Weighted clusters for the spin-1 Heisenberg model in a field on a bond-depleted face-centred cubic lattice, J = (1, 0.3, 0.8), h = 10

Spins 1 sit on an infinite face-centred cubic lattice with 1/12 of its bonds removed. Its 3D cell has four sites (A1 to A4), and A2(1,0,0) is A2 shifted by (1,0,0) cells. Each cell's 22 bonds form three symmetry classes:
class 1, J₁ = 1: A1–A2, A1–A2(1,0,0), A1–A2(0,−1,0), A1–A2(1,−1,0), A1–A3, A1–A3(1,0,0), A1–A3(0,0,−1), A1–A3(1,0,−1), A2–A4, A2–A4(−1,0,0), A2–A4(0,0,−1), A2–A4(−1,0,−1), A3–A4, A3–A4(−1,0,0), A3–A4(0,−1,0), A3–A4(−1,−1,0) (making a connected net)
class 2, J₂ = 0.3: A1–A4, A1–A4(0,−1,−1), A2–A3, A2–A3(0,1,−1) (making chains)
class 3, J₃ = 0.8: A1–A4(0,0,−1), A2–A3(0,1,0) (making dimers)
H = Σ J Sᵢ·Sⱼ − h Σ Sᶻᵢ counts each bond once, with h = 10 and ħ = 1. Bound the ground-state energy per site, e.

Bounds are rounded outwards (lower ones down, upper ones up), and the levels in the term-by-term sum down; a tiny safety margin can shift even round values. Unless stated otherwise, gaps and percentages come from the printed numbers.

Let c₁, c₂, c₃ be the means of ⟨S·S⟩ over each class and m that of ⟨Sᶻ⟩ over the sites. Then e = 4c₁ + 0.3 c₂ + 0.4 c₃ − 10m. Let each bond take the field (50/47)|J| from each end. One bond has S·S = −2, −1, 1 at total spin 0, 1, 2, and its lowest levels there are −2, −97/47, −53/47 in class 1; −0.6, −291/470, −159/470 in class 2; −1.6, −388/235, −212/235 in class 3. Term by term, e ≥ −4 × 97/47 − 0.6192 − (1/2) × 1.6511 > −9.7001.

Any state bounds e from above. These repeat a unit along the given cell vectors, perhaps with commuting or disjoint gates on top, so that interval arithmetic can evaluate them on the infinite lattice.
optimized unit | repeated by | e ≤
four unentangled spins | (1,0,0) (0,1,0) (0,0,1) | −6.425 + 10⁻⁶
four spins with 22 commuting gates exp(−iθSᶻSᶻ), one a bond, in local axes | (1,0,0) (0,1,0) (0,0,1) | −6.5306
two 10-site clusters | (1,0,1) (1,−1,−1) (0,2,−1) | −6.4731
two 10-site clusters joined by six 3-site and one 2-site gate | (1,0,1) (1,−1,−1) (0,2,−1) | −6.4956

For Anderson's cluster bound, spread one cell's total couplings, 16 for c₁, 1.2 for c₂, 1.6 for c₃ and −40 for m, over the matching terms in a cluster, to make an operator W. Averaged over its symmetry copies, ⟨W⟩ = 4e in the ground state, so e ≥ λ/4 for its lowest eigenvalue λ. The weights can be tuned, and other terms added with weights that cancel over equivalent places, since neither changes that average. These are five of 33 clusters tried with tuned weights, each the best trade-off of bound and simplicity in its size range, except III, picked as a weaker contrast:
I, a triangle with two of its 20 neighbours: A1, A2, A4(0,0,−1), A4, A1(0,1,0)
II, a class-1 square with two of its 24 neighbours: A1, A2, A1(−1,0,0), A3(0,0,−1), A3, A2(0,−1,0)
III, a class-1 square with two of its 24 neighbours: A1, A2, A1(−1,0,0), A3(0,0,−1), A2(0,0,−1), A3(0,1,−1)
IV, A1 with six of its eleven neighbours: A1, A2(0,−1,0), A3(0,0,−1), A4(0,−1,−1), A2(1,−1,0), A3(1,0,−1), A3
V, a triangle with six of its 20 neighbours: A1, A2, A4(0,0,−1), A2(1,0,0), A3(0,1,0), A4, A1(0,1,0), A3(0,0,−1), A3(1,0,−1)

The table has certified lower bounds on e, with the number of free weights in brackets. The gap is from a row's best bound to the best trial state's energy, relative to that energy's magnitude, 6.5306.
cluster | sites | bonds by class | equal weights | tuned weights | added one- and two-site terms | added three-site terms | gap | seconds
I | 5 | 4+2+1 | −10.3001 | −7.0352 (3) | −7.0200 (11) | none free | 7.5% | 0.9
II | 6 | 8+2+1 | −7.8001 | −6.9491 (3) | −6.9439 (11) | none free | 6.3% | 1
III | 6 | 4+2+1 | −9.5509 | −8.3375 (2) | −8.2920 (5) | none free | 27% | 0.9
IV | 7 | 9+3+1 | −8.4880 | −6.8847 (16) | −6.8577 (87) | not run | 5.0% | 7
V | 9 | 14+2+2 | −7.2921 | −6.8244 (13) | −6.8118 (83) | not run | 4.3% | 59
On V, tuned weights close 61% of the gap from −7.2921 and added one- and two-site terms 1.7%. The 5 sites of I beat the 6 of III by 1.272.

Number the sites of V from 1 to 9. Each row's terms share its weight evenly.
for | terms | equal weight | mean in a ground state of that W | tuned weight
c₁ | 1–2, 2–3 | 16/7 | −1.149 | 4.35
c₁ | 1–4, 3–4 | 16/7 | −1.030 | 3.77
c₁ | 1–8, 3–8 | 16/7 | −0.471 | 1.79
c₁ | 1–9, 3–9 | 16/7 | −0.471 | 1.8
c₁ | 2–6, 2–7 | 16/7 | −0.683 | 2.32
c₁ | 4–6, 4–7 | 16/7 | −0.548 | 2.01
c₁ | 5–6, 5–7 | 16/7 | 0.356 | −0.04
c₂ | 1–6, 3–7 | 1.2 | 0.820 | 1.2
c₃ | 1–3 | 0.8 | 1.000 | 2.46
c₃ | 2–5 | 0.8 | 0.506 | −0.86
m | 1, 3 | −80/9 | 0.243 | −15.01
m | 2 | −40/9 | 0.208 | −8.5
m | 4 | −40/9 | 0.344 | −7.34
m | 5 | −40/9 | 0.928 | 0.17
m | 6, 7 | −80/9 | 0.699 | −5.14
m | 8 | −40/9 | 0.818 | −2.08
m | 9 | −40/9 | 0.818 | −2.1
Equal weights let m be 0.208 on site 2 but 0.928 on the equivalent site 5. Tuning gives these two terms the weights −8.5 and 0.17, and both means become 0.557 in a mixture of the tuned W's lowest states. For total Sᶻ = 4, 5, 6, 7, 8, W's lowest levels are −27.1592, −27.2972, −27.3044, −26.7682, −25.1650, and no other sector goes below the least of them. With these rounded weights, interval Cholesky factorization proves W ≥ −27.3044, so e ≥ −6.8261. The table's −6.8244 comes from a separate certificate, with the weights tuned to seven decimals.

That optimum still tells apart operators that the lattice makes equivalent. Added terms equalize the sets (a), (b) and (c) in turn, each the best of up to four tried, using nine of the 70 further free weights.
set | added terms | mean just before its turn | weight
(a) | (Sᶻ₁)², (Sᶻ₃)² | 0.662 | 0.1
(a) | (Sᶻ₂)² | 0.652 | 0.66
(a) | (Sᶻ₄)² | 0.651 | 0.59
(a) | (Sᶻ₅)² | 0.607 | −0.3
(a) | (Sᶻ₆)², (Sᶻ₇)² | 0.633 | −0.46
(a) | (Sᶻ₈)² | 0.631 | −0.29
(a) | (Sᶻ₉)² | 0.630 | −0.3
(b) | SˣSˣ + SʸSʸ on 2–4 | 0.695 | −0.64
(b) | SˣSˣ + SʸSʸ on 8–9 | 0.740 | 0.64
(c) | SˣSˣ + SʸSʸ on 2–8 | 0.693 | −0.19
(c) | SˣSˣ + SʸSʸ on 4–9 | 0.692 | −0.19
(c) | SˣSˣ + SʸSʸ on 6–7 | 0.738 | 0.38
The 17 earlier weights are now 4.23, 3.7, 1.81, 1.79, 2.46, 2.15, −0.14, 1.2, 2.32, −0.72, −14.78, −9.35, −8.25, 0.43, −4.66, −1.71, −1.68. With this rounding, W ≥ −27.2519, so e ≥ −6.8130, a gain of 0.0131. With unrounded weights, the three steps bring 37%, 37% and 26% of the gain. The table's −6.8118 comes from a separate certificate, with all 83 free weights tuned to seven decimals.

The best lower bound is the table's entry for V with added one- and two-site terms, whose certificate isn't printed. So −6.8118 ≤ e ≤ −6.5306, which is 0.1056 to 0.3868 below the unentangled state's −6.425.
uncertified mean | optimum of cluster V | best trial state | difference × coefficient in e
c₁ | −0.4848 | −0.3083 | 0.7060
c₂ | 0.9694 | 0.9852 | 0.0047
c₃ | 0.9761 | 0.9852 | 0.0036
m | 0.5554 | 0.5987 | −0.4330
The last column adds up to 0.2813, which differs from cluster V's gap of 0.2812 owing to rounding.

Retuning cluster IV, without added terms, at other values of h gives these bounds, beside its uncertified means:
h | e ≥ | c₁ | c₂ | c₃ | m
4 | −4.5434 | −1.06 | 0.96 | 0.78 | 0.22
6 | −5.0926 | −0.94 | 0.96 | 0.82 | 0.33
8 | −5.8743 | −0.78 | 0.98 | 0.90 | 0.43
12 | −8.1176 | −0.07 | 0.99 | 0.94 | 0.71
14 | −9.5858 | 0.42 | 1.00 | 1.00 | 0.86
18 | −13.3001 | 1.00 | 1.00 | 1.00 | 1.00
Used as a trial state at another h, the original ground state has energy e + (−m)(h − 10), which can't be below that row's bound. Since e ≤ −6.5306, h = 14 gives m ≤ (−9.5858 + 6.5306)/(−4) ≤ 0.764 and h = 6 gives m ≥ (−5.0926 + 6.5306)/4 ≥ 0.359.